Band bottom of a hexagonal array of quantum dots with space group P3̄m1

A particle in the infinite continuum has H = −∇²/(4π²) + V. The cell is spanned by two unit vectors 120° apart and a perpendicular one of length 1.6. With centres in fractional coordinates, V = −0.2 in balls of radius 0.36 centred at (1/3, 2/3, 1/3) and (2/3, 1/3, 2/3); and V = 0 elsewhere. Bound its least energy E₀.

Bounds are rounded outwards (lower ones down, upper ones up), and each term in a sum's upper bound is rounded up. Percentage widths come from the printed numbers.

The balls fill f = 2×(4π/3)×0.36³/(1.6×√3/2) ≈ 0.282082 of the cell. So ⟨V⟩ ≈ −0.0564164, its variance is σ² ≈ 0.008100, and −0.2 ≤ E₀ ≤ −0.05641. Wave vectors are listed in the reciprocal basis, so exp(2πi G·r) is periodic for integers G = (h, j, l), and |G|² = (4/3)[h² + hj + j² + (75/256)l²]. The ground state is periodic, and every wave but the constant has kinetic energy t = |G|² ≥ 0.390625. Temple's bound is ⟨V⟩ − σ²/(0.390625 − 0.2 − ⟨V⟩) ≥ −0.0893. Capping all those t at 0.390625 lowers H to 0.390625 + V minus 0.390625 times the projector on the constant. So E is a lower bound if 0.390625 + V − E is positive, with harmonic mean at least 0.390625. At E = −0.08111 that mean is 1/(0.282082/0.271735 + 0.717918/0.471735) ≈ 0.390633.

The Fourier coefficients are V(G) = V f F S, where F = 3(sin x − x cos x)/x³ at x = 2π|G| × radius, and S is the mean of exp(−2πi G·r) over the centres. Let w sum |V(G)|² over a set of equivalent G, so that by Parseval the w total σ². Off the constant, H ≥ t − 0.2, so by the Schur complement any E below 0.190625 with Σ w/(t − 0.2 − E) ≤ ⟨V⟩ − E is a lower bound. Try E = −0.06424, with F and w calculated from unrounded values:

G | count | t | x | F | S | w | w/(t − 0.13576) ≤
(0, 0, 1) | 2 | 25/64 | 1.41 | 0.814 | −0.5 | 0.0010542 | 0.004137
(1, 0, 0) | 6 | 4/3 | 2.61 | 0.465 | −0.5 | 0.001030 | 0.000861
(0, 0, 2) | 2 | 1.5625 | 2.83 | 0.398 | −0.5 | 0.000252 | 0.000177
(1, 0, 1) | 6 | 331/192 | 2.97 | 0.355 | −0.5 | 0.0006006 | 0.000379
(0, 1, 1) | 6 | 331/192 | 2.97 | 0.355 | 1 | 0.002402 | 0.001513
(1, 0, 2) | 6 | 139/48 | 3.85 | 0.120 | 1 | 0.000274 | 0.000100
(0, 1, 2) | 6 | 139/48 | 3.85 | 0.120 | −0.5 | 6.84×10⁻⁵ | 0.000025
(0, 0, 3) | 2 | 225/64 | 4.24 | 0.041 | 1 | 1.05×10⁻⁵ | 0.000004

The remaining 0.00241, or 30% of σ², has t ≥ 4 and adds at most 0.000624. The total, 0.007820, is under ⟨V⟩ − E ≥ 0.007823, so E₀ ≥ −0.06424, which beats −0.08111.

In real space, cut out a ball of radius 0.392 around each dot, with a free (Neumann) wall, which can only lower the energy. These don't overlap, and H ≥ 0 between them. At E = −0.15556 the radial solution sin(qr)/r has q ≈ 1.3245, no node, and u′/u ≈ −0.2138 at r = 0.36. The outer solution, with decay rate 2.478 and no slope at the wall, has the lower value −0.2140 there. Joined, they make a positive u with Hu ≥ Eu, so E₀ ≥ −0.15556, which is no better than −0.06424.

Now keep all waves below t = Λ, and write [g] for a function's matrix in them. Schur's bound subtracts ([V²] − [V]²)/(Λ − 0.2 − E) from [V]. Capping the kinetic energy at Λ replaces [V] by [1/(Λ + V − E)]⁻¹ − Λ + E, since a positive g is at least [1/g]⁻¹. Either way, E is a lower bound if t plus that matrix has no eigenvalue below E.

waves | Λ | Ritz (upper) | Schur | capped | width/(⟨V⟩ − E₀) | time
1 | 0.391 | −0.056 | −0.086 | −0.082 | 443% | 4 ms
23 | 2.90 | −0.0619 | −0.0631 | −0.0631 | 20% | 5 ms
43 | 4.39 | −0.06210 | −0.06272 | −0.06271 | 10% | 14 ms
135 | 8.85 | −0.06223 | −0.06244 | −0.06244 | 3.6% | 29 ms
391 | 52/3 | −0.062267 | −0.062347 | −0.062347 | 1.4% | 0.2 s
989 | 31.1 | −0.062287 | −0.062318 | −0.062318 | 0.53% | 2.6 s

So −0.062318 ≤ E₀ ≤ −0.062287. The table's percentages take ⟨V⟩ − E₀ as 0.0058706. From 135 waves on, the width falls about as Λ^−1.5. The Ritz state has kinetic energy 0.0060, and 34% of its weight in the balls, which fill 28%.

Second-order perturbation theory has Σw/t ≈ 0.002699 + 0.000773 + 0.000161 + 0.000348 + 0.001393 + 0.000095 + 0.000024 + 0.000003, plus at most 0.000603. Its energy, in [−0.06252, −0.06191], isn't placed on either side of E₀ by these bounds.

At other strengths:

V scaled by | ⟨V⟩ | capped, one wave | E₀ from 391 waves
−1 | 0.05642 | 0.04002 | [0.050955, 0.051018]
0.25 | −0.01410 | −0.01548 | [−0.014466, −0.014460]
1 | −0.05642 | −0.08111 | [−0.062347, −0.062267]
4 | −0.22567 | −0.56531 | [−0.3243, −0.3227]